Finite-size gap criteria for the q-deformed AKLT chain at q = 2

On an infinite chain with the spin-1 states |+⟩, |0⟩, |−⟩, Ω has amplitudes ⋯A(s₁)A(s₂)⋯, where
A(+) = [[0,5], [0,0]]
A(0) = [[1,0], [0,−4]]
A(−) = [[0,0], [−2,0]]
In H = Σhᵢ, each h projects 2 adjacent sites on the kernel of their density matrix in Ω. Bound the bulk gap Δ.

All bounds are rounded outwards (lower ones down, upper ones up). The percentage width comes from the printed bounds, as does the percentage after “at least”, which is rounded down.

The entries of A(s₁)A(s₂) give the 2-site states that occur in Ω:
(1,1): −10|+−⟩ + |00⟩
(1,2): −20|+0⟩ + 5|0+⟩
(2,1): 8|0−⟩ − 2|−0⟩
(2,2): 16|00⟩ − 10|−+⟩
They span 4 of 9 dimensions. Products of length 2 span all 2×2 matrices and 3 sites have exactly 4 zero-energy states. So on any longer stretch those differ only by their end indices, and Ω is the infinite chain's only one. The range of h is the orthogonal complement, spanned by these orthogonal vectors (squared norms in brackets):
φ₁ = |++⟩ (1)
φ₂ = |−−⟩ (1)
φ₃ = |+0⟩ + 4|0+⟩ (17)
φ₄ = |+−⟩ + 10|00⟩ + 16|−+⟩ (357)
φ₅ = |0−⟩ + 4|−0⟩ (17)

H² is H plus anticommutators, and only those of overlapping terms can be negative. Projectors obey {h₁,h₂} ≥ −c(h₁ + h₂), where c² is the largest eigenvalue x < 1 of h₁h₂. Its distinct blocks with such an x above 0, with the inner products of the unnormalized vectors:
φ₁|0⟩, φ₃|+⟩ against |0⟩φ₁, |+⟩φ₃: [[0,1], [4,4]]; (289x − 16)(x − 1) = 0; x = 16/289
φ₁|−⟩, φ₃|0⟩, φ₄|+⟩ against |−⟩φ₁, |0⟩φ₃, |+⟩φ₄: [[0,0,1], [0,4,10], [16,40,16]]; (127449x − 256)(289x − 16)(x − 1) = 0; x = 16/289
φ₃|−⟩, φ₄|0⟩, φ₅|+⟩ against |−⟩φ₃, |0⟩φ₄, |+⟩φ₅: [[0,4,1], [16,100,4], [16,16,0]]; (127449x − 256)(289x − 16)(x − 1) = 0; x = 16/289
So c ≤ 4/17: H² ≥ (1 − 2c)H gives Δ ≥ 9/17.

Finite-size criteria. Let εₘ be the least nonzero level of m consecutive terms. Here ε₄ ≥ 0.6763, so for weights wⱼ the translates of (Σwⱼhⱼ)² sum to at least ε₄(Σwⱼ)²H/4, by Cauchy–Schwarz. That sum counts the products of terms n apart with weight qₙ = Σwⱼwⱼ₊ₙ. Compared with q₁H², it lacks only products of commuting terms, which are ≥ 0, and h² = h bounds its excess.
Knabe's flat weights: w = (1, 1, 1, 1), q = (4, 3, 2, 1), so 3H² + H ≥ (4²/4)·0.6763H, and Δ ≥ 0.5684.
Gosset and Mozgunov's j(m + 1 − j): w = (2, 3, 3, 2), q = (26, 21, 12, 4), so 21H² + 5H ≥ (10²/4)·0.6763H, and Δ ≥ 0.567.

The transfer map E(X) = ΣA(s)XA(s)ᵀ is [[1,25], [4,16]] on X₁₁,X₂₂ and −4 on X₁₂ (likewise transposed). From (x + 4)³(x − 21) = 0 its top eigenvalue is λ = 21, with left eigenvector L = diag(1, 5) and right R = diag(5, 4). The next in modulus is −4, so the correlation length is 0.603.

Upper bound. Superpose, with phases zˣ = e^(ikx), the states in which site x has B in place of A, where B(+) = 0, B(0) = e₁₂, B(−) = −2e₂₂ in matrix units eᵢⱼ. A term of H feels only the copies with B under it, and each φ with N ≠ 0 contributes:
φ | N = ⟨φ|BA + zAB⟩ | tr(N†LNR)/‖φ‖²
φ₂ | 4e₂₁ | 400
φ₄ | −40e₁₂ | 6400/357
φ₅ | −2e₁₁ + 32e₂₂ | 20500/17
The sum 34100/21, over λ²tr(LR) = 11025, is the energy per site: 1364/9261 at k = π. Copies 0,1,2,3 sites apart overlap by 4/25, −16/525, 64/11025, −0.00111, and the Fourier sum of all overlaps is the squared norm per site, 4/17. So Δ ≤ 0.626. The single mode Σₓe^(ikx)(Oₓ − ⟨O⟩)Ω with O = Sᶻ and k = π gives 0.626. Optimizing B on 1, 2, 3, 4, 5 sites (8, 24, 72, 216, 648 parameters, 2 s) gives Δ ≤ 5797/9261, 0.621063, 0.621055, 0.621055, 0.621055 at k = π.

The lower bounds from each length follow. A semidefinite program also finds a γ for which H² − γH splits into positive m-term pieces and positive distant products, so Δ ≥ γ.
m | largest matrix | εₘ ≥ | Knabe | Gosset–Mozgunov | unknowns in the program | γ | seconds
2 | 7 | 13/17 | 9/17 | 9/17 | 5 | 0.529 | 0.02
3 | 19 | 0.7040 | 0.556 | 0.561 | 59 | 0.6155 | 0.04
4 | 51 | 0.6763 | 0.5684 | 0.567 | 525 | 0.621015 | 0.2
5 | 141 | 0.6607 | 0.575 | 0.566 | – | not run | 0.04
6 | 393 | 0.6509 | 0.581 | 0.563 | – | not run | 0.3

So 0.621015 ≤ Δ ≤ 0.621055, a width of 0.0064% of the upper bound. The level ε₆ exceeds Δ by at least 4.8%.

Multiplying A(0) by t and rebuilding h gives these brackets, from γ on 4 terms and B on 4 sites:
t | correlation length | Δ
1/3 | 5.30 | 0.00398 to 0.00609
1/2 | 2.36 | 0.0476 to 0.0493
1 | 0.603 | 0.621 to 0.622
2 | 0.709 | 0.538 to 0.539
3 | 0.719 | 0.531 to 0.532